Bazley's bounds for two particles on a 4-sphere, with dipolar repulsion

Two spin-½ fermions on the surface of a 4-sphere in ℝ⁵ have H = −½(∇₁² + ∇₂²) + V, with V = 50/r³ along the chord r, for unit radius. E is the second level of symmetry ³P°, whose states are functions of r times z₁ − z₂.

Bounds are rounded outwards (lower ones down, upper ones up). Gaps come from the printed numbers.

Write the state as f(r) times the free state with orbital momenta 0 and 1. On f, H = 2 + K + V, and means ⟨…⟩ have the weight r⁵(4 − r²) on [0, 2]. Here Krᵏ = ¼k(k + 8) rᵏ − k(k + 4) rᵏ⁻², so Kr² = −12 + 5r² and Kr⁴ = −32r² + 12r⁴. ⟨Krᵏ⟩ = 0 and ⟨r⟩ = 32/21 give ⟨r⁻³⟩ = 2/5, ⟨r⁻¹⟩ = 24/35, ⟨r²⟩ = 12/5, ⟨r³⟩ = 128/33, ⟨r⁴⟩ = 32/5, ⟨r⁵⟩ = 1536/143, ⟨r⁶⟩ = 128/7, ⟨r⁷⟩ = 2048/65, ⟨r⁸⟩ = 384/7, ⟨r⁹⟩ = 8192/85 and ⟨r¹¹⟩ = 98304/323.

K has eigenfunctions f₀ = 1, f₁ = 1 − (5/12)r² and f₂ = 1 − r² + (7/32)r⁴, at 0, 5 and 12, and ⟨f₁²⟩ = ⟨1 − (5/6)r² + (25/144)r⁴⟩ = 1 − 2 + 10/9 = 1/9 and ⟨f₂²⟩ = ⟨1 − 2r² + (23/16)r⁴ − (7/16)r⁶ + (49/1024)r⁸⟩ = 1 − 24/5 + 46/5 − 8 + 21/8 = 1/40. If P projects on the first n, Schwarz's inequality gives Bazley's V ≥ P(PV⁻¹P)⁻¹P. K plus this smaller operator is an n × n matrix with all other levels untouched, so its levels are lower bounds. V⁻¹ = r³/50 needs
⟨f₀|r³|f₀⟩ = ⟨r³⟩ = 128/33
⟨f₀|r³|f₁⟩ = ⟨r³ − (5/12)r⁵⟩ = 128/33 − 640/143 = −256/429
⟨f₁|r³|f₁⟩ = ⟨r³ − (5/6)r⁵ + (25/144)r⁷⟩ = 128/33 − 1280/143 + 640/117 = 512/1287
⟨f₀|r³|f₂⟩ = ⟨r³ − r⁵ + (7/32)r⁷⟩ = 128/33 − 1536/143 + 448/65 = 64/2145
⟨f₁|r³|f₂⟩ = ⟨r³ − (17/12)r⁵ + (61/96)r⁷ − (35/384)r⁹⟩ = 128/33 − 2176/143 + 3904/195 − 448/51 = −3712/36465
⟨f₂|r³|f₂⟩ = ⟨r³ − 2r⁵ + (23/16)r⁷ − (7/16)r⁹ + (49/1024)r¹¹⟩ = 128/33 − 3072/143 + 2944/65 − 3584/85 + 4704/323 = 60512/692835.
Normalized, V⁻¹ ≈ [[0.07758, −0.03580, 0.003774], [−0.03580, 0.07161, −0.03863], [0.003774, −0.03863, 0.06987]], which is inverted before rounding.
For n = 2, inverting and adding K gives [[16.7578, 8.3789], [8.3789, 23.1543]], with second eigenvalue 19.95605 + √(3.19825² + 8.3789²) ≈ 28.925. Merging all its eigenvalues, 10.988 and 28.925, with the untouched 12, 21, … leaves E − 2 ≥ 12.000.
For n = 3, inverting and adding K gives [[18.2654, 12.2555, 5.7889], [12.2555, 33.1227, 14.8858], [5.7889, 14.8858, 34.2289]], with second eigenvalue 21.353. Merging all its eigenvalues, 11.013, 21.353 and 53.252, with the untouched 21, 32, … leaves E − 2 ≥ 21.000.

From above, ⟨1/r³ − (5/12)/r⟩ = 2/5 − 2/7 = 4/35 and ⟨1/r³ − (5/6)/r + (25/144)r⟩ = 2/5 − 4/7 + 50/189 = 88/945 give the Ritz matrix [[20.0000, 17.1429], [17.1429, 46.9048]], with second eigenvalue 33.4524 + √(13.4524² + 17.1429²) ≈ 55.243. Here are the bounds on E − 2, with gaps relative to V's shift of this level, about 16.3.
n | lower | upper | gap
2 | 12.000 | 55.244 | 265%
3 | 21.000 | 24.356 | 21%
4 | 21.319 | 21.372 | 0.33%
8 | 21.3282553 | 21.3282576 | 1.4×10⁻⁵%
16 | 21.32825683703 | 21.32825683755 | 3.2×10⁻⁹%
Altogether 23.32825683703 ≤ E ≤ 23.32825683755.